An expectation value from energy bounds for a quadratic-plus-quartic potential in three dimensions

(a) A particle in three dimensions has H = −∇² + V with V = 9r⁴ + r²/4 (ħ²/2m = 1). E₀ is its lowest energy. Enclose ⟨r²⟩₀, the average in the eigenstate of energy E₀.
(b) As in (a), with V = 9r⁴ + r²/2.

Bounds are rounded outwards (lower ones down, upper ones up). Gaps and percentages come from the rounded numbers as printed.

(a) The ground state has no node, so work among radial states. Here ∇²ψ = ψ″ + 2ψ′/r, with weight r².

If H + λO ≥ e, then E₀ + λ⟨O⟩₀ ≥ e. With an upper bound on E₀, each sign of λ bounds ⟨O⟩₀ from one side. Here O = r². Take ψ = (1 + 4r²/3)φ with φ = e^(−5r²/2), so that ψ′/φ = −20r³/3 − 7r/3. Averaging over the normalized φ², ⟨rⁿ⁺²⟩/⟨rⁿ⟩ = (n + 3)/10, so ⟨r²⟩ = 3/10, ⟨r⁴⟩ = 3/20, ⟨r⁶⟩ = 21/200 and ⟨r⁸⟩ = 189/2000. Then
  norm = ⟨16r⁴/9 + 8r²/3 + 1⟩ = 4/15 + 4/5 + 1 = 31/15
  kinetic = ⟨400r⁶/9 + 280r⁴/9 + 49r²/9⟩ = 14/3 + 14/3 + 49/30 = 329/30
  potential = ⟨16r⁸ + 220r⁶/9 + 29r⁴/3 + r²/4⟩ = 189/125 + 77/30 + 29/20 + 3/40 = 16811/3000
and E₀ ≤ (329/30 + 16811/3000)/(31/15) = 49711/6200 < 8.018. That decimal is used below.

For real W(r), integrating ‖ψ′ + Wψ‖² by parts gives H = A†A + U, with A = d/dr + W and U = V + div W − W², where div W = W′ + 2W/r (it is enough to treat ψ that vanish near r = 0). As A†A ≥ 0, H ≥ inf U, and a number lies under U if the difference can be written with no negative term.

With λ = 4, V becomes 9r⁴ + 17r²/4. For W = 5r²/3 + 7r/3 + 1/6,
  div W = 20r/3 + 7 + 1/(3r) and W² = 25r⁴/9 + 70r³/9 + 6r² + 7r/9 + 1/36
  U = 56r⁴/9 − 70r³/9 − 7r²/4 + 53r/9 + 251/36 + 1/(3r)
  r(U − 238/25) = 56r⁵/9 − 70r⁴/9 − 7r³/4 + 53r²/9 − 2293r/900 + 1/3 = (r − 3/4)²[(r − 1/3)²(56r/9 + 21917/4225) + (21025/41067)(r − 129/725)²] + 26r⁴/6075 + 211r³/8100 ≥ 0
so H + 4O ≥ 238/25 = 9.52. Hence ⟨O⟩₀ ≥ (238/25 − 8.018)/4 = 751/2000 > 0.375.

With λ = −4, V becomes 9r⁴ − 15r²/4. For W = 12r²/5 + 16r/25 + 8/25,
  div W = 48r/5 + 48/25 + 16/(25r) and W² = 144r⁴/25 + 384r³/125 + 1216r²/625 + 256r/625 + 64/625
  U = 81r⁴/25 − 384r³/125 − 14239r²/2500 + 5744r/625 + 1136/625 + 16/(25r)
  r(U − 303/50) = 81r⁵/25 − 384r⁴/125 − 14239r³/2500 + 5744r²/625 − 5303r/1250 + 16/25 = (r − 2/5)²[(81/25)r(r − 5/6)² + (123/25)(r − 553/615)² + 166/15375] + 27r/6250 + 28/15625 ≥ 0
so H − 4O ≥ 303/50 = 6.06. Hence ⟨O⟩₀ ≤ (303/50 − 8.018)/(−4) = 979/2000 < 0.490.

So 0.375 ≤ ⟨r²⟩₀ ≤ 0.490, a gap of 36% of the observable's standard deviation (0.322). Numerically (uncertified) ⟨r²⟩₀ ≈ 0.4303. On the same scale the lower bound misses it by 17%, and the upper by 19%.

(b) Take ψ = (1 + 4r²/3)φ with φ = e^(−5r²/2), so that ψ′/φ = −20r³/3 − 7r/3. Averaging over the normalized φ², ⟨rⁿ⁺²⟩/⟨rⁿ⟩ = (n + 3)/10, so ⟨r²⟩ = 3/10, ⟨r⁴⟩ = 3/20, ⟨r⁶⟩ = 21/200 and ⟨r⁸⟩ = 189/2000. Then
  norm = ⟨16r⁴/9 + 8r²/3 + 1⟩ = 4/15 + 4/5 + 1 = 31/15
  kinetic = ⟨400r⁶/9 + 280r⁴/9 + 49r²/9⟩ = 14/3 + 14/3 + 49/30 = 329/30
  potential = ⟨16r⁸ + 224r⁶/9 + 31r⁴/3 + r²/2⟩ = 189/125 + 196/75 + 31/20 + 3/20 = 4369/750
and E₀ ≤ (329/30 + 4369/750)/(31/15) = 6297/775 < 8.126. That decimal is used below.

With λ = 4, V becomes 9r⁴ + 9r²/2. For W = 9r²/5 + 9r/4 + 1/5,
  div W = 36r/5 + 27/4 + 2/(5r) and W² = 81r⁴/25 + 81r³/10 + 2313r²/400 + 9r/10 + 1/25
  U = 144r⁴/25 − 81r³/10 − 513r²/400 + 63r/10 + 671/100 + 2/(5r)
  r(U − 77/8) = 144r⁵/25 − 81r⁴/10 − 513r³/400 + 63r²/10 − 583r/200 + 2/5 = (r − 1/3)²[(r − 5/6)²(144r/25 + 3447/800) + (33/32)(r − 23/30)²] + 47r/3600 + 1/5400 ≥ 0
so H + 4O ≥ 77/8 = 9.625. Hence ⟨O⟩₀ ≥ (77/8 − 8.126)/4 = 1499/4000 > 0.374.

With λ = −4, V becomes 9r⁴ − 7r²/2. For W = 7r²/3 + 3r/4 + 7/24,
  div W = 28r/3 + 9/4 + 7/(12r) and W² = 49r⁴/9 + 7r³/2 + 277r²/144 + 7r/16 + 49/576
  U = 32r⁴/9 − 7r³/2 − 781r²/144 + 427r/48 + 1247/576 + 7/(12r)
  r(U − 247/40) = 32r⁵/9 − 7r⁴/2 − 781r³/144 + 427r²/48 − 11549r/2880 + 7/12 = (r − 3/8)²[(32/9)r(r − 1)² + (113/18)(r − 1455/1808)² + 267/57856] + (1/32)(r − 7/12)² + r/46080 + 23/73728 ≥ 0
so H − 4O ≥ 247/40 = 6.175. Hence ⟨O⟩₀ ≤ (247/40 − 8.126)/(−4) = 1951/4000 < 0.488.

So 0.374 ≤ ⟨r²⟩₀ ≤ 0.488, a gap of 36% of the observable's standard deviation (0.320). Numerically (uncertified) ⟨r²⟩₀ ≈ 0.4272. On the same scale the lower bound misses it by 17%, and the upper by 19%.